Free energy of the two-species Widom–Rowlinson gas on the honeycomb lattice

The infinite honeycomb lattice has sites A and B in each cell (x,y). The bonds are A–B, A–B(−1,0), A–B(0,−1) and their translates, where a bare letter means cell 0. Each site is empty (0, with n = 0) or holds a particle a or b (n = 1). cᵢⱼ is 1 for two particles of different species and otherwise 0. The Boltzmann weight has a factor (1 − cᵢⱼ) for each bond and 3^nᵢ for each site. Z sums these weights on a box of N sites with free boundaries. Bound p = lim (ln Z)/N, which is −βf per site.

Bounds are rounded outwards (lower ones down, upper ones up). Gaps and percentages come from the printed numbers.

Give the states 0, a, b independent probabilities (1/4, 3/4, 0) on every site, which breaks no exclusion. By Gibbs–Bogoliubov, p is at least any state's entropy plus its mean log weight, here 0.5623 + (3/4) ln 3, so p ≥ 1.3862.

Order the sites by y, then x, then letter, and write the weight as a product of one factor W per site, which depends on that site and on a few earlier ones, its shield. Summing over the last site turns its W into a number R(shield), and so on backwards, so each site multiplies Z by between min R and max R. Moving a positive factor from some sites in one W to their translates in another leaves p unchanged, and can make R more even. Each site is numbered 0, and its shield 1, 2, … is the first k of its list, but always includes those before the semicolon, with which it interacts.
A: B(−1,0), B(0,−1); B(1,−1), B(2,−1), B(3,−1), B(−2,0), B(4,−1)
B: A; B(1,−1), B(−1,0), B(2,−1), B(3,−1), B(−2,0), B(4,−1)
Shield states are listed up to permuting the species. States that break an exclusion within the shield cannot occur, and are left out.

With nothing moved, only the sites that interact with site 0 matter.
A: W = (1 − c₀₁)(1 − c₀₂) · 3^n₀, so R(00) = 1 + 2×3 = 7, R(0a) = R(a0) = R(aa) = 1 + 3 = 4, R(ab) = 1.
B: W = (1 − c₀₁) · 3^n₀, so R(0) = 1 + 2×3 = 7, R(a) = 1 + 3 = 4.
Hence 1 × 4 ≤ e^(2p) ≤ 7 × 7, and 0.693 ≤ p ≤ 1.946.

At k = 1, move factors from 2 of A to 0 of B and 1 of B to 0 of A.
A: W = (1 − c₀₁)(1 − c₀₂) · 3^n₀ · (5/3)^(−n₀ + n₂), so R(00) = 1 + 2×9/5 = 23/5, R(0a) = R(aa) = 5/3 + 3 = 14/3, R(a0) = 1 + 9/5 = 14/5, R(ab) = 5/3.
B: W = (1 − c₀₁) · 3^n₀ · (3/5)^(n₀ − n₁), so R(0) = 1 + 2×9/5 = 23/5, R(a) = 5/3 + 3 = 14/3.
Hence 5/3 × 23/5 ≤ e^(2p) ≤ 14/3 × 14/3, and 1.018 ≤ p ≤ 1.541.

At k = 2, move factors from 1 of A to 0 of B; 2 of A to 0 of B; 1 of B to 0 of A and 1,2 of A to 0,2 of B.
A: W = (1 − c₀₁)(1 − c₀₂) · 3^n₀ · (8/5)^(n₁ − n₁n₂ + n₂) · (9/17)^n₀ · (5/2)^c₁₂, so R(00) = 1 + 2×27/17 = 71/17, R(0a) = R(a0) = R(aa) = 8/5 + 216/85 = 352/85, R(ab) = 4.
B: W = (1 − c₀₁) · 3^n₀ · (5/8)^(2n₀ − n₀n₂) · (17/9)^n₁ · (2/5)^c₀₂, so R(00) = 1 + 2×75/64 = 107/32, R(0a) = 1 + 15/8 + 3/4 = 29/8, R(a0) = 17/9 + 425/192 = 2363/576, R(aa) = 17/9 + 85/24 = 391/72, R(ab) = 17/9 + 17/12 = 119/36.
Hence 4 × 119/36 ≤ e^(2p) ≤ 71/17 × 391/72, and 1.290 ≤ p ≤ 1.561.

Next, arbitrary moved factors are optimized for each side separately, the lower one by a local search. The upper bound is then the Markov entropy decomposition, which replaces the entropy per site by that of a site given its shield. Gaps are relative to Δ ≈ 1.42, the midpoint of the best bounds.
k | shield states | p ≥ | p ≤ | gap/Δ | time
1 | 7 | 1.392 | 1.536 | 10% | 0.1 s
2 | 10 | 1.401 | 1.477 | 5.4% | 0.1 s
3 | 25 | 1.405 | 1.448 | 3.0% | 0.2 s
4 | 73 | 1.408 | 1.430 | 1.5% | 0.2 s
5 | 217 | 1.409 | 1.427 | 1.3% | 0.3 s
6 | 649 | 1.410 | 1.422 | 0.85% | 2 s
7 | 1,945 | 1.4101 | 1.4201 | 0.70% | 33 s

Adding B(2,−1) for A and B(2,−1) for B at k = 4 divides the gap by 2.0, while adding B(4,−1) for A and B(4,−1) for B at k = 7 removes 17% of it. The Bethe approximation, 1.4076, lies 0.18% of Δ below the best lower bound. At k = 5, the upper bound is 1.946 with nothing moved, 1.536 with one-site factors, 1.441 with pairs and 1.427 with triples, as with all factors.

The local distribution that attains the k = 7 upper bound has, uncertified, ⟨nᵢ⟩ = 0.677, against 0.750 in the product state. With the weight 3^(nᵢ) changed to w^(nᵢ), the bounds on p are these.
w | product state ≥ | k = 5 ≥ | k = 5 ≤
3/2 | 0.916 | 1.0054 | 1.0115
2 | 1.098 | 1.158 | 1.171
5/2 | 1.252 | 1.289 | 1.307
3 | 1.386 | 1.409 | 1.427
4 | 1.609 | 1.617 | 1.633
5 | 1.791 | 1.794 | 1.806
8 | 2.197 | 2.1978 | 2.2012